Ground-state bootstrap of a triangle of double wells

On the whole of ℝ³, with ħ = 1, H = ½(p_x² + p_y² + p_z²) + V and
  V = −0.5(x² + y² + z²) + 0.5(x⁴ + y⁴ + z⁴) + 0.25[(x² − y²)² + (x² − z²)² + (y² − z²)²].
Bound the ground energy E₀ on both sides.

Bounds, including derived ones, are rounded outwards (lower ones down, upper ones up). Widths, growth factors and percentages come from the printed numbers, and keep two significant digits.

Expanded, V = x⁴ − 0.5x²y² − 0.5x²z² + y⁴ − 0.5y²z² + z⁴ − 0.5x² − 0.5y² − 0.5z². The ground state is invariant under z → −z, y → −y, x → −x, (y, z) → (z, y) and (x, y) → (y, x). The partial derivatives of V are
  V_x = 4x³ − xy² − xz² − x
  V_y = −x²y + 4y³ − yz² − y
  V_z = −x²z − y²z + 4z³ − z
Stationarity, ⟨[H, O]⟩ = 0, gives
  O = xp_x: ⟨p_x²⟩ = 4⟨x⁴⟩ − ⟨x²y²⟩ − ⟨x²z²⟩ − ⟨x²⟩
So E₀ = ⟨ε⟩, with ε = 3x⁴ − 1.5x²y² − 1.5x²z² + 3y⁴ − 1.5y²z² + 3z⁴ − x² − y² − z².

Every state has ⟨O†O⟩ ≥ 0, and the ground state also has ⟨O†[H, O]⟩ ≥ 0, as O cannot lower its energy. For O = ∂_x + W, with a polynomial W, these are ⟨P⟩ ≥ 0 and ⟨N⟩ ≥ 0, where
  P = xV_x + W² − W_x, N = ½V_xx − 2WV_x + 0.5|∇W|², and likewise in the other variables.

From below:
  O = ∂_x + 0.7x: P₁ = 4x⁴ − x²y² − x²z² − 0.51x² − 0.7
  O = ∂_y + 0.7y: P₂ = −x²y² + 4y⁴ − y²z² − 0.51y² − 0.7
  O = ∂_z + 0.7z: P₃ = −x²z² − y²z² + 4z⁴ − 0.51z² − 0.7
  ε − 0.5P₁ − 0.5P₂ − 0.5P₃ = x⁴ − 0.5x²y² − 0.5x²z² + y⁴ − 0.5y²z² + z⁴ − 0.745x² − 0.745y² − 0.745z² + 1.05
This equals 0.17 + vᵀGv, where the positive pivots of G's Gaussian elimination show that it is a sum of squares:
  v = (z², y², x², 1), G = [1, −0.25, −0.25, −0.3725; −0.25, 1, −0.25, −0.3725; −0.25, −0.25, 1, −0.3725; −0.3725, −0.3725, −0.3725, 0.88], pivots ≈ 1.0, 0.94, 0.83, 0.047
Hence E₀ ≥ 0.17.

From above:
  O = ∂_x + 3.3x: N₄ = −26.4x⁴ + 6.6x²y² + 6.6x²z² + 12.6x² − 0.5y² − 0.5z² + 4.945
  O = ∂_y + 3.3y: N₅ = 6.6x²y² − 26.4y⁴ + 6.6y²z² − 0.5x² + 12.6y² − 0.5z² + 4.945
  O = ∂_z + 3.3z: N₆ = 6.6x²z² + 6.6y²z² − 26.4z⁴ − 0.5x² − 0.5y² + 12.6z² + 4.945
  −ε − 0.13N₄ − 0.13N₅ − 0.13N₆ = 0.432x⁴ − 0.216x²y² − 0.216x²z² + 0.432y⁴ − 0.216y²z² + 0.432z⁴ − 0.508x² − 0.508y² − 0.508z² − 1.92855
This equals −2.9 + vᵀGv:
  v = (z², y², x², 1), G = [0.432, −0.108, −0.108, −0.254; −0.108, 0.432, −0.108, −0.254; −0.108, −0.108, 0.432, −0.254; −0.254, −0.254, −0.254, 0.97145], pivots ≈ 0.43, 0.41, 0.36, 0.075
Hence E₀ ≤ 2.9.

Give weight 1 to x, y and z and weight 2 to each momentum. Both conditions, for all O up to a total weight, and stationarity, for products of two such O, form a semidefinite program in the moments. Its least and greatest ⟨H⟩ bound E₀, and its duals are checked exactly. The width between the bounds is relative to the zero-point energy, E₀ − min V ≈ 1.74.

constraints | free moments | lower | upper | width | seconds
⟨V⟩ with position moments only | 3 | −0.3751 | none | — | 0.03
weight 2, without ⟨O†[H, O]⟩ ≥ 0 | 3 | 0.21 | none | — | 0.05
weight 2 (13 operators) | 3 | 0.21 | 2.83 | 1.5 | 0.07
weight 3 (32 operators) | 7 | 1.338 | 1.60 | 0.15 | 0.2
weight 4 (71 operators) | 13 | 1.35989 | 1.3693 | 0.0054 | 0.4
weight 5 (140 operators) | 22 | 1.360200 | 1.360275 | 4.3×10⁻⁵ | 0.8
weight 6 (259 operators) | 36 | 1.36021142 | 1.36021203 | 3.5×10⁻⁷ | 2
weight 7 (448 operators) | 56 | 1.36021150 | 1.36021152 | 1.1×10⁻⁸ | 8

Trial states give E₀ ≤ 1.3654 (Hartree product) and E₀ ≤ 1.36021153 (24 oscillator states a variable). The bootstrap's upper bound passes the first at weight 5.

With constraints left out at weight 5, each bound's distance from the opposite end of the best interval, [1.36021150, 1.36021152], grows by the factor in brackets:

restriction | lower | upper
momenta appear in no product | 1.328 (×2800) | 2.16 (×13000)
no product of two momenta | 1.35993 (×24) | 1.3622 (×31)
no O above weight 2 mixes three variables | 1.360194 (×1.5) | 1.360292 (×1.3)
⟨O†O⟩ only without momenta | 1.3561 (×360) | 1.3670 (×110)
⟨O†[H, O]⟩ ≥ 0 only to weight 4, stationarity kept | 1.35989 (×28) | 1.3693 (×140)

The same constraints bound other means. The further columns are uncertified.

mean of | certified at weight 5 | a loose optimum at weight 2, without ⟨O†[H, O]⟩ ≥ 0 | Hartree product state
x² | [0.36855, 0.36862] | 0.7328 | 0.37
x²y² | [0.14309, 0.14321] | 0.54 | 0.13
x⁴ | [0.34553, 0.34561] | 0.5370 | 0.34
p_x² | [0.72739, 0.72743] | 0.34 | 0.73

The loose optimum has ⟨x⁴⟩/⟨x²⟩² = 1.00, as if |x| took a single value, while the true ratio is in [2.542, 2.545]. The covariance of x² and y² is in [0.00720, 0.00739], so they are correlated. A Gaussian with variances 0.33, 0.33 and 0.33 gives E₀ ≤ 1.4582, above the best upper bound by 5.6% of the zero-point energy.